²²Na in the d5/2–s1/2–d3/2 shell model with a contact force, spin 2

²²Na is modelled as three protons and three neutrons outside an inert ¹⁶O core, in the finite basis of the orbits 0d5/2, 1s1/2 and 0d3/2 at ε = 0, 0.9 and 5.1 MeV. They interact only through the contact force −C b³ δ(r₁ − r₂), for oscillator orbitals of length b, with C = 80 MeV for pairs of isospin 0 and 60 MeV for isospin 1. Bound E, the lowest of the 1,084 levels with spin I = 2.

Bounds are rounded outwards (lower ones down, upper ones up). Gaps come from the printed numbers, and each set of other percentages is rounded to sum to 100%, counting any unlisted rest.

Diagonal elements of the interaction V, in MeV:
d5/2–d5/2, J = 0…5: −3.00, −2.17, −0.69, −1.22, −0.29, −1.90
d5/2–s1/2, J = 2, 3: −0.63, −1.59 (T = 0) and −0.71, 0 (T = 1)
d5/2–d3/2, J = 1…4: −4.80, −1.90, −0.99, −1.90 (T = 0) and 0, −0.34, 0, −1.14 (T = 1)
s1/2–s1/2, J = 0, 1: −2.44, −3.25
s1/2–d3/2, J = 1, 2: −1.59, −0.95 (T = 0) and 0, −0.48 (T = 1)
d3/2–d3/2, J = 0…3: −2.00, −1.60, −0.40, −1.60
Between J = 0 pairs in d5/2, s1/2, d3/2, V ≈ [−3.00, −1.03, −2.45; −1.03, −2.44, −0.84; −2.45, −0.84, −2.00].

Average over all determinants of protons (d5/2)³, neutrons (d5/2)³. Pair counts times means of the unrounded V, isospin 0 then 1, are 5.25·(−1.714) + 9.75·(−0.600) for d5/2–d5/2. With Σε = 0, this centroid, taken without regard to spin, is −14.85.

H is the sum over 15 pairs of V + (ε₁ + ε₂)/5, whose lowest eigenvalues, with their (J, T), are at least −6.720 (1, 0), −4.961 (0, 1), −2.685 (3, 0) and −2.090 (1, 0). So E ≥ 15·(−6.720) ≥ −100.80. By Yang's bound one pair state holds at most 6·20/(2·24) = 5/2 pairs, so filling the multiplets gives E ≥ (15/2)·(−6.720) + (15/2)·(−4.961) ≥ −87.61.

Minimizing ⟨H⟩ over two-body density matrices that obey necessary conditions gives a lower bound. Coupled to good angular momentum, the matrix has 63 entries, with ⟨I²⟩ = 6 (which fixes the spin only on average). D, Q and G require ⟨O†O⟩ ≥ 0 for O = aa, a†a† and a†a, and T1 and T2 require ⟨O†O + OO†⟩ ≥ 0 for a†a†a† and a†a†a, in blocks labelled by the rank and isospin of O. Where a row's optimum clearly violates a block not yet imposed, one is named.
conditions | blocks, largest size | E ≥ | gap | violated eigenvalue | time
D | 10, 5 | −78.87 | 670% | G(0, 1): −1.7 | 30 ms
DQ | 20, 5 | −78.87 | 670% | G(0, 1): −1.7 | 50 ms
DG | 22, 8 | −33.27 | 122% | T2(5/2, 1/2): −0.13 | 80 ms
DQG | 32, 8 | −33.27 | 122% | T2(5/2, 1/2): −0.13 | 90 ms
+T1 | 45, 22 | −33.27 | 122% | T2(5/2, 1/2): −0.13 | 0.2 s
+T2 | 60, 66 | −30.34 | 86% | – | 1 s
From above, diagonalization (5,052 states, 0.8 s) gives −23.16. So −30.34 ≤ E ≤ −23.16 MeV, with the lower bound from the +T2 row, whose own certificate isn't printed. Gaps to that upper bound are shares of 8.31 MeV, the trial state's gain below the centroid.

In the trial state, the DQG certificate's squares make up its gap of 10.11 MeV (G 78%, D 22%). Of its 12 G blocks, these matter most. Listed, from unrounded values, are the lowest eigenvalue at the DQ optimum, the MeV lost if the block is dropped, its squares' value in the trial state, and the main transitions in its leading square.
block | eigenvalue | loss | value | transitions
(0, 1) | −1.67 | 8.8 | 2.07 | 46% d5/2→d5/2, 38% d3/2→d3/2, 16% s1/2→s1/2
(1, 0) | −0.30 | 4.4 | 0.31 | 51% d3/2→d5/2, 27% d3/2→d3/2, 12% s1/2→s1/2
(2, 0) | −0.89 | 3.6 | 1.28 | 42% d3/2→s1/2, 27% s1/2→d5/2, 22% d5/2→s1/2
(3, 0) | −0.45 | 3.3 | 1.26 | 51% d3/2→d5/2, 25% d5/2→d5/2, 20% d3/2→d3/2
(1, 1) | −0.28 | 2.3 | 1.91 | 45% d3/2→d5/2, 20% d5/2→d5/2, 17% s1/2→s1/2
(2, 1) | −0.89 | 0.44 | 0.75 | 31% d3/2→d5/2, 21% d5/2→d5/2, 18% d3/2→s1/2
(3, 1) | −0.08 | 0.018 | 0.29 | 29% d5/2→d5/2, 23% d5/2→s1/2, 22% d3/2→d5/2

The orbits' occupations (uncertified), and the number of pairs in the fullest J = 0 isotriplet:
optimum | d5/2 | s1/2 | d3/2 | pairs
DQ | 3.25 | 1.67 | 1.08 | <0.001
DQG | 3.87 | 1.30 | 0.83 | 1.36
+T1 | 3.87 | 1.30 | 0.83 | 1.36
+T2 | 3.89 | 1.39 | 0.72 | 1.36
diagonalization | 4.46 | 1.10 | 0.44 | 1.41

The lowest level of each of these spins, with the same H, has these two lower bounds and upper bound:
I | DQG | +T2 | E ≤
0 | −33.74 | −30.57 | −25.79
1 | −33.65 | −30.73 | −26.09
2 | −33.27 | −30.34 | −23.16
3 | −32.65 | −29.67 | −23.56
4 | −31.79 | −28.68 | −22.14
5 | −30.67 | −27.29 | −23.37
6 | −29.27 | −25.40 | −20.25
These figures can't order I = 0, 2, 3, 4 or 5 against I = 1. Above the I = 1 level, I = 6 lies at 0.69 to 10.48 MeV. A mixture of the I = 1 and 5 trial states has the same ⟨I²⟩ as I = 2 and an energy of at most −25.70, so no further positivity condition could lift that spin's bound above that energy.